Testing second-order perturbation theory for a Coulomb-plus-cubic potential in four dimensions

(a) A particle in four dimensions has H = −∇² + V with V = r³/40 − 18/r (ħ²/2m = 1). E₀ is its lowest energy with angular momentum ℓ = 3. Let C be the energy through second order in P = r³/40. First order is too high and the second-order term is negative, which suggests E₀ ≥ C. Prove or refute this.
(b) As in (a), with V = r³/20 − 18/r and P = r³/20.
(c) As in (a), with V = r³/4 − 18/r and P = r³/4.

Bounds are rounded outwards (lower ones down, upper ones up), and in the proof C is rounded towards E₀. Gaps and percentages come from the rounded numbers as printed.

(a) Writing ψ = r³Yf(r), with Y a spherical harmonic, makes f a radial function in 10 dimensions, with ∇²f = f″ + 9f′/r and weight r⁹.

Without P the state is φ = e^(−2r), at energy −4. Averaging over the normalized φ², ⟨rⁿ⁺¹⟩/⟨rⁿ⟩ = (n + 10)/4, so ⟨r²⟩ = 55/8, ⟨r³⟩ = 165/8, ⟨r⁴⟩ = 2145/32, ⟨r⁵⟩ = 15015/64, ⟨r⁶⟩ = 225225/256 and ⟨r⁷⟩ = 225225/64. Then the first order is ⟨r³/40⟩ = 33/64. The correction gφ solves −∇²g + 4g′ = 33/64 − r³/40, and matching powers gives g = −r⁴/640 − r³/160 − 33r²/1280. The second order is
  ⟨g(P − 33/64)⟩ = ⟨−r⁷/25600 − r⁶/6400 − 33r⁵/51200 + 33r⁴/40960 + 33r³/10240 + 1089r²/81920⟩ = −9009/65536 − 9009/65536 − 99099/655360 + 14157/262144 + 1089/16384 + 11979/131072 = −280863/1310720
so C = −4 + 33/64 − 280863/1310720 < −3.698.

For real W(r), integrating ‖f′ + Wf‖² by parts gives H = A†A + U, with A = d/dr + W and U = V + div W − W², where div W = W′ + 9W/r (it is enough to treat f that vanish near r = 0). As A†A ≥ 0, E₀ ≥ inf U, and a number lies under U if the difference can be written with no negative term. With W = br + a, U = r³/40 − b²r² − 2abr + 10b − a² + (9a − 18)/r, and inf U is largest near a = 2.00 and b = 0.0881. For W = r/12 + 2,
  div W = 5/6 + 18/r and W² = r²/144 + r/3 + 4
  U = r³/40 − r²/144 − r/3 − 19/6
  U + 1467/400 = r³/40 − r²/144 − r/3 + 601/1200 = (r − 11/5)²(r/40 + 121/1200) + (1/450)(r − 12/5)² ≥ 0
so E₀ ≥ −1467/400 > −3.668. That exceeds C, so the claim is true here.

Upper bound. The mean energy of any trial state is at least E₀. The state f = e^(−ar) has ⟨rⁿ⁺¹⟩/⟨rⁿ⟩ = (n + 10)/(2a), and kinetic energy a². So ⟨H⟩ = a² + 33/(8a³) − 4a, which has a minimum near a = 2.24, and a = 9/4 gives E₀ ≤ 81/16 + 88/243 − 9 = −13901/3888 < −3.575.

So −3.668 ≤ E₀ ≤ −3.575, a gap of 1.9% of the kinetic energy (4.96). Numerically (uncertified) E₀ ≈ −3.5934. On the same scale the lower bound misses it by 1.5%, and the upper by 0.37%. C ≈ −3.6987 lies below the numerical E₀ by 2.1% of that scale.

(b) Without P the state is φ = e^(−2r), at energy −4. Averaging over the normalized φ², ⟨rⁿ⁺¹⟩/⟨rⁿ⟩ = (n + 10)/4, so ⟨r²⟩ = 55/8, ⟨r³⟩ = 165/8, ⟨r⁴⟩ = 2145/32, ⟨r⁵⟩ = 15015/64, ⟨r⁶⟩ = 225225/256 and ⟨r⁷⟩ = 225225/64. Then the first order is ⟨r³/20⟩ = 33/32. The correction gφ solves −∇²g + 4g′ = 33/32 − r³/20, and matching powers gives g = −r⁴/320 − r³/80 − 33r²/640. The second order is
  ⟨g(P − 33/32)⟩ = ⟨−r⁷/6400 − r⁶/1600 − 33r⁵/12800 + 33r⁴/10240 + 33r³/2560 + 1089r²/20480⟩ = −9009/16384 − 9009/16384 − 99099/163840 + 14157/65536 + 1089/4096 + 11979/32768 = −280863/327680
so C = −4 + 33/32 − 280863/327680 < −3.825.

With W = a, U = r³/20 − a² + (9a − 18)/r, and inf U is largest near a = 2.26. For W = 7/3,
  div W = 21/r and W² = 49/9
  U = r³/20 − 49/9 + 3/r
  r(U + 18/5) = r⁴/20 − 83r/45 + 3 = r(r − 2)²(r/20 + 1/5) + (3/5)(r − 119/54)² + 419/4860 ≥ 0
so E₀ ≥ −18/5 = −3.6. That exceeds C, so the claim is true here.

Upper bound. Take f = φ = r^(5/4) e^(−3r), so that f′/φ = 5/(4r) − 3. Averaging over the normalized φ², ⟨rⁿ⁺¹⟩/⟨rⁿ⟩ = (2n + 25)/12, so ⟨1/r²⟩ = 48/161, ⟨1/r⟩ = 12/23 and ⟨r³⟩ = 725/64. Then
  kinetic = ⟨9 − 15/(2r) + 25/(16r²)⟩ = 9 − 90/23 + 75/161 = 894/161
  potential = ⟨r³/20 − 18/r⟩ = 145/256 − 216/23 = −51961/5888
and E₀ ≤ 894/161 − 51961/5888 < −3.272.

So −3.600 ≤ E₀ ≤ −3.272, a gap of 5.9% of the kinetic energy (5.55). Numerically (uncertified) E₀ ≈ −3.2840. On the same scale the lower bound misses it by 5.7%, and the upper by 0.22%. C ≈ −3.8259 lies below the numerical E₀ by 9.8% of that scale.

(c) Without P the state is φ = e^(−2r), at energy −4. Averaging over the normalized φ², ⟨rⁿ⁺¹⟩/⟨rⁿ⟩ = (n + 10)/4, so ⟨r²⟩ = 55/8, ⟨r³⟩ = 165/8, ⟨r⁴⟩ = 2145/32, ⟨r⁵⟩ = 15015/64, ⟨r⁶⟩ = 225225/256 and ⟨r⁷⟩ = 225225/64. Then the first order is ⟨r³/4⟩ = 165/32. The correction gφ solves −∇²g + 4g′ = 165/32 − r³/4, and matching powers gives g = −r⁴/64 − r³/16 − 33r²/128. The second order is
  ⟨g(P − 165/32)⟩ = ⟨−r⁷/256 − r⁶/64 − 33r⁵/512 + 165r⁴/2048 + 165r³/512 + 5445r²/4096⟩ = −225225/16384 − 225225/16384 − 495495/32768 + 353925/65536 + 27225/4096 + 299475/32768 = −1404315/65536
so C = −4 + 165/32 − 1404315/65536 < −20.27.

With W = a, U = r³/4 − a² + (9a − 18)/r, and inf U is largest near a = 2.67. For W = 3,
  div W = 27/r and W² = 9
  U = r³/4 − 9 + 9/r
  r(U + 21/8) = r⁴/4 − 51r/8 + 9 = r(r − 2)²(r/4 + 1) + 3(r − 83/48)² + 23/768 ≥ 0
so E₀ ≥ −21/8 > −2.63. That exceeds C, so the claim is true here.

Upper bound. The state f = e^(−a²r²/2) has ⟨rⁿ⁺²⟩/⟨rⁿ⟩ = (n + 10)/(2a²) and ⟨r⟩ = 315√π/(256a), and kinetic energy 5a². So ⟨H⟩ = 5a² + 3465√π/(2048a³) − 315√π·a/64, which has a minimum near a = 1.25, and a = 5/4 gives E₀ ≤ 125/16 + 693√π/800 − 1575√π/256 < −1.55.

So −2.63 ≤ E₀ ≤ −1.55, a gap of 14% of the kinetic energy (7.96). Numerically (uncertified) E₀ ≈ −1.676. On the same scale the lower bound misses it by 12%, and the upper by 1.6%. C ≈ −20.272 lies below the numerical E₀ by 234% of that scale.